The transverse-field Ising model on a polyhedron of 6 triangles and 2 quadrilaterals, at Γ = 4

With Pauli matrices on 7 sites, H = C − Γ Σ Xᵢ and C = Σ J ZᵢZⱼ over 13 bonds:
J = 1 on 1–2, 1–3, 1–7, 2–3, 2–6, 3–4, 3–6, 3–7, 4–5, 4–7, 5–6, 5–7, 6–7
Bound the lowest energy E₀.

Bounds are rounded outwards (lower ones down, upper ones up), and the values g(b) are rounded down before they are summed. Errors come from the printed bounds.

C is least, −7, in 2 configurations, such as {1,4,6} down, which frustrates 2–3, 3–7, 5–7. So −7 − 7×4 = −35 ≤ E₀ ≤ −28, the energy with every X = 1. Give each site half of its bonds' energy, of size at most ½Σ|J|. Xᵢ anticommutes with that, so E₀ ≥ −4×√(4² + 1.5²) − √(4² + 2²) − 2×√(4² + 2.5²) ≥ −30.995.

No off-diagonal element is positive, so E₀ ≥ min Hψ/ψ over configurations, for any ψ > 0 (Barta). Take ψ = r^(C/2) with r = 0.895. If flipping site i raises C by 2bᵢ, then Hψ/ψ = Σ g(bᵢ) with g(b) = −b/2 − 4×0.895ᵇ, which is at least −4.798 at b = 5, −4.567 at 4, −4.368 at 3, −4.205 at 2, −4.08 at 1, −4 at 0, −3.97 at −1, −3.994 at −2, −4.08 at −3, −4.235 at −4, −4.466 at −5. The worst configuration at each value of C:
C | configurations | down spins of the worst | Hψ/ψ
−7 | 2 | {1,4,6} | g(4) + 2g(3) + 4g(1) ≥ −29.623
−5 | 12 | {2,3,5} | 2g(3) + g(2) + 3g(1) + g(−1) ≥ −29.151
−3 | 24 | {3,5} | g(5) + g(3) + g(1) + g(0) + 3g(−1) ≥ −29.156
−1 | 32 | {1,6} | g(4) + g(3) + g(1) + 3g(−1) + g(−3) ≥ −29.005
1 | 30 | {1,4} | 2g(3) + 4g(−1) + g(−4) ≥ −28.851
3 | 12 | {3} | g(5) + 3g(−1) + g(−2) + 2g(−3) ≥ −28.862
5 | 6 | {6} | g(4) + 2g(−1) + 4g(−3) ≥ −28.827
7 | 8 | {2} | g(3) + g(−1) + g(−2) + 3g(−3) + g(−5) ≥ −29.038
13 | 2 | {} | 4g(−3) + g(−4) + 2g(−5) ≥ −29.487
So Barta's bound is E₀ ≥ −29.623.

The eigenvector certifies −28.69900 ≤ E₀ ≤ −28.69899. It has mean X ≈ 0.98, and weight ≈ 0.036 on the 2 minima of C. Optimized Barta and Rayleigh bounds, with sizes counted after symmetry, and errors from that upper end relative to the 0.69899 that it gains below −28:
  log ψ ∝ C (1 parameter): −29.594 (128%) and −28.6914 (1.1%)
  a weight per bond (7 parameters): −29.325 (90%) and −28.6928 (0.89%)
  + ZᵢZⱼ at distance 2 (12 parameters): −28.731 (4.6%) and −28.69896 (<0.01%)
  + any function of each bᵢ (19 parameters): −28.7049 (0.85%) and −28.69898 (<0.01%)
Minimizing ⟨H⟩ subject only to ⟨O†O⟩ ≥ 0 needs no enumeration. It gives −28.711 (1.7%; 40 moments) with O spanned by 1 and single Paulis, −28.711 (1.7%; 89 moments) with bond ZZ too and −28.69901 (<0.01%; 480 moments, 0.4 s) with all bond strings.

The two simple lower bounds at other fields, each retuned, with wC shared out among the sites and the rest bounded by C's minimum:
Γ | w | anticommutation ≥ | r | Barta ≥ | E₀ ≤
0.25 | 0.1 | −8.50 | 0.54 | −7.64 | −7.15
1 | 0.35 | −12.95 | 0.727 | −10.96 | −9.40
3 | 1 | −24.84 | 0.867 | −23.01 | −21.90
10 | 1 | −71.27 | 0.9532 | −70.72 | −70.30